Quantum bond vibrations in an acyclic C₁₂H₁₄⁺ skeleton

In a Su–Schrieffer–Heeger model without Coulomb terms, 11 π electrons in all, each of spin ½, move on 12 carbon atoms, bonded along 1–2–3–4–5–6–7–8–9–10, 6–11–12. The one-electron matrix h has −t on each of the 11 bonds, and each t is the coordinate of its own untruncated oscillator, with the potential (t − 1)²/κ and the quantum ω. In units of an unstrained bond's hopping, κ = 0.5 and ω = 0.2. Enclose the ground energy E, counted from the free oscillators' zero-point energy.

Bounds are rounded outwards (lower ones down, upper ones up), and both terms of a bond's energy are rounded so as to lower it. The tables' gaps come from the printed numbers.

At t = 1, det(x + h) = (x − 1)(x + 1)(x¹⁰ − 10x⁸ + 34x⁶ − 45x⁴ + 18x² − 1). The occupied Hückel levels are −2.079, −1.695, −1.476, −1.000, −0.749, −0.257, the last singly, which before rounding give −14.254. A Lewis structure that doubles 1–2, 3–4, 5–6, 7–8, 9–10, at t = 1.5, gives E ≤ −5·2.5 = −12.5.

At any geometry the electrons' energy is at least −tr|X| − μ, with X = h − μ, and tr|X| ≤ tr(A + XA⁻¹X)/2 for every matrix A > 0. That is quadratic in the t's, so H lies above a set of softened harmonic oscillators. For μ = 0 and a diagonal A, each atom adds −A/2. A bond gains −ct², with c the mean of 1/A on its two atoms, and its ground energy is −c/(1 − κc) + (ω/2)(√(1 − κc) − 1).
A = 1.9, as in McClelland's bound, gives E ≥ −12·0.95 − 11(0.7143 + 0.0142) = −19.4135. Better, take A = 1.4 on the three atoms with one bond, 1.9 on the eight atoms with two bonds and 2.3 on the one atom with three bonds:
three bonds of type 1–2: c = 165/266, 1 − κc = 367/532, energy −0.8992 − 0.017
five bonds of type 2–2: c = 10/19, 1 − κc = 14/19, energy −0.7143 − 0.0142
three bonds of type 2–3: c = 210/437, 1 − κc = 332/437, energy −0.6326 − 0.0129
So E ≥ −(3·1.4 + 8·1.9 + 1·2.3)/2 − 3·0.9162 − 5·0.7285 − 3·0.6455 = −19.1776.

From above, relaxing the bonds to t = 1 + κp, with p the bond order, moves the levels to −2.69, −2.24, −1.96, −1.39, −1.08, −0.38, at an elastic cost of 2.435. From the unrounded levels, that determinant gives E ≤ −16.673, and mixing in states with one phonon and one electron–hole pair gives E ≤ −16.729 (10 ms). The tables give upper minus lower bound relative to the upper bound's gain over Hückel, here 2.475. The choice A = |X|, with μ at the Fermi level, makes the inequality exact at one geometry, but here μ lies on the half-filled level, so |X| is singular. The first two rows are worked above, and the last bound is a separate certificate with a full matrix A.
A | E ≥ | gap
a number | −19.4135 | 108%
by number of bonds | −19.1776 | 99%
optimized (6 ms) | −17.106 | 15%

The optimized A leaves frequencies of 0.56, 0.60, 0.62, 0.66, 0.67, 0.72, 0.81, 0.83, 0.85, 0.85, 0.87 times ω. Against the determinant it loses 0.433, 31% of that in the potential's minimum and 69% in zero-point energy, while the phonon admixture gains 0.056. Uncertified:
bonds | relaxed t | mean t in the lower bound
1–2 | 1.42 | 1.41
2–3 | 1.26 | 1.25
3–4 | 1.33 | 1.33
4–5 | 1.32 | 1.31
5–6 | 1.29 | 1.28
6–7 | 1.26 | 1.26
6–11 | 1.21 | 1.21
7–8 | 1.37 | 1.36
8–9 | 1.24 | 1.24
9–10 | 1.43 | 1.42
11–12 | 1.44 | 1.44

one change | range of relaxed t | E ≥, optimized A | E ≤ | gap
ω = 0.03 | as above | −16.813 | −16.683 | 5.4%
ω = 0.3 | as above | −17.248 | −16.752 | 20%
ω = 0.5 | as above | −17.507 | −16.793 | 28%
ω = 1 | as above | −18.088 | −16.871 | 47%
κ = 0.1 | 1.05 to 1.09 | −14.877 | −14.749 | 26%
κ = 0.2 | 1.09 to 1.17 | −15.444 | −15.244 | 20%
κ = 0.3 | 1.13 to 1.26 | −16.003 | −15.739 | 18%
κ = 1.2 | 1.46 to 2.09 | −20.930 | −20.208 | 12%
κ = 1.5 | 1.56 to 2.37 | −22.577 | −21.709 | 12%